Enclosing the natural occupation numbers of 2-borylaniline

2-Borylaniline, C₆H₈BN, is the planar ring C(NH₂)–C(BH₂)–CH–CH–CH–CH, numbered 1 to 6 in that order, with N7 on C1 and B8 on C2. The ring atoms lie on a circle in the yz plane, with z pointing from its centre to C1 and numbers increasing from +z towards +y, and outside bonds are radial (120° angles within substituents). It has C1–C2 = 1.45, C2–C3 = 1.42, C3–C4 = 1.39, C4–C5 = 1.40, C5–C6 = 1.39, C6–C1 = 1.41, C1–N7 = 1.36, C2–B8 = 1.53, N–H = 1.01, B–H = 1.19 and C–H = 1.09 Å. Ĥ is the Coulomb Hamiltonian of 8 π electrons (48 more are frozen) in 8 orbitals: π₁² π₂² π₃² π₄² of Hartree–Fock (RHF) in cc-pVDZ, and the 4 virtual π combinations closest to the STO-3G space. Its rounded integrals define a finite-basis problem, not the continuum one. Energies are in mEh, with totals counted from E(RHF) = −311.014 Eh. The Fock levels are π₁ −534 (34% on N7), π₂ −445 (36% on N7), π₃ −342 (28% on C2), π₄ −284 (29% on C4), π₅ 162 (44% on B8), π₆ 262 (31% on C1), π₇ 319 (39% on B8) and π₈ 485 (21% on C2). Percentages are uncertified weights of orbitals on atoms and, below, of vectors in excitations i → a of the RHF determinant (only the largest are listed).

ψ is the lowest of 1764 ¹A′ states (in Cs), and n₁ ≥ … ≥ n₈ are the eigenvalues of its spin-summed one-electron density matrix. Given sharp floors L under its energy and β under the next level, bound them from the energies E and occupations of trial states φ: configuration interaction truncated by excitation rank. Bounds are rounded outwards. Widths are taken from the printed bounds; other table entries, intermediate steps and diagnostics use unrounded values.

As an exception, sums of occupations come from their rounded bounds. The margin (±) from Weyl's inequality is rounded up.

The second ¹A′ level (68% π₄ → π₅), rounded down, is β = 147. A verified Cholesky factorization of Ĥ − β plus a rank-one term proves that only ψ lies below it (this step needs the whole matrix, and is not timed below). A converged Temple bound gives L ≈ −60.904. By Eckart, the angle between φ and ψ has sin²θ ≤ (E − L)/(β − L). Half of any orbital's occupation is a probability, sin²α, and no measurement separates two states by more than their angle, so α moves by at most θ. By min–max this holds for each n_k.

CISD lies 3.6249 above L, so θ ≤ arcsin √(3.6249/207.904) ≈ 0.1325. Its n₅ = 0.0597 has α = 0.1736, so ψ's lies between 2 sin²(0.1736 − θ) and 2 sin²(0.1736 + θ), in [0.003, 0.182]. Its n₄ = 1.9426 has α = 1.4006, so ψ's lies between 2 sin²(1.4006 − θ) and 2 sin²(1.4006 + θ), in [1.822, 1.998]. Weyl's inequality with the trace distance gives only n₅ = 0.0597 ± 0.265, which does not even prove it positive. The last column divides by the uncertified true n₅ = 0.0714.
φ | dimension | ms to find φ | E − L | θ ≤ | true θ (uncertified) | n₄ of φ | of ψ | n₅ of φ | of ψ | width/n₅
RHF | 1 | <0.1 | 60.9 | 0.572 | 0.29 | 2 | [1.414, 2] | 0 | [0, 0.586] | 8.2
CISD | 153 | 2 | 3.62 | 0.133 | 0.057 | 1.9426 | [1.822, 1.998] | 0.0597 | [0.003, 0.182] | 2.5
CISDT | 569 | 32 | 2.45 | 0.109 | 0.043 | 1.9389 | [1.842, 1.992] | 0.0635 | [0.009, 0.162] | 2.1
CISDTQ | 1195 | 200 | 0.0363 | 0.0133 | 0.0040 | 1.9313 | [1.921, 1.941] | 0.0713 | [0.061, 0.082] | 0.29
CISDTQ5 | 1611 | 520 | 0.0211 | 0.0101 | 0.0029 | 1.9313 | [1.923, 1.939] | 0.0713 | [0.064, 0.079] | 0.21
CISDTQ56 | 1747 | 590 | 3.99×10⁻⁵ | 0.000439 | 0.00011 | 1.9312 | [1.93084, 1.93149] | 0.0714 | [0.07109, 0.07175] | 0.0092

With CISDTQ56's θ ≤ 0.000439:
occupation | φ's natural orbital | in φ | α | in ψ
n₁ | 48% π₁ | 1.99608 | 1.52649 | [1.99599, 1.99616]
n₂ | 51% π₁ | 1.96943 | 1.44684 | [1.96920, 1.96964]
n₃ | 57% π₄ | 1.93854 | 1.39459 | [1.93824, 1.93885]
n₄ | 71% π₃ | 1.93116 | 1.38419 | [1.93084, 1.93149]
n₅ | 45% π₅ | 0.07142 | 0.19012 | [0.07109, 0.07175]
n₆ | 60% π₆ | 0.06164 | 0.17647 | [0.06133, 0.06195]
n₇ | 84% π₈ | 0.02820 | 0.11903 | [0.02799, 0.02841]
n₈ | 53% π₇ | 0.00352 | 0.04199 | [0.00345, 0.00360]

The weak occupations, from n₅ on, add up to [0.1638, 0.1658], while 8 less the others gives [0.1638, 0.1658]. Between 0.02 and 1.98, a common rule for choosing active orbitals, lie n₂ to n₇, and provably no others. Lowering L by 0.1 would widen n₅ to [0.056, 0.089], by 1 to [0.029, 0.132] and by 10 to [0, 0.312].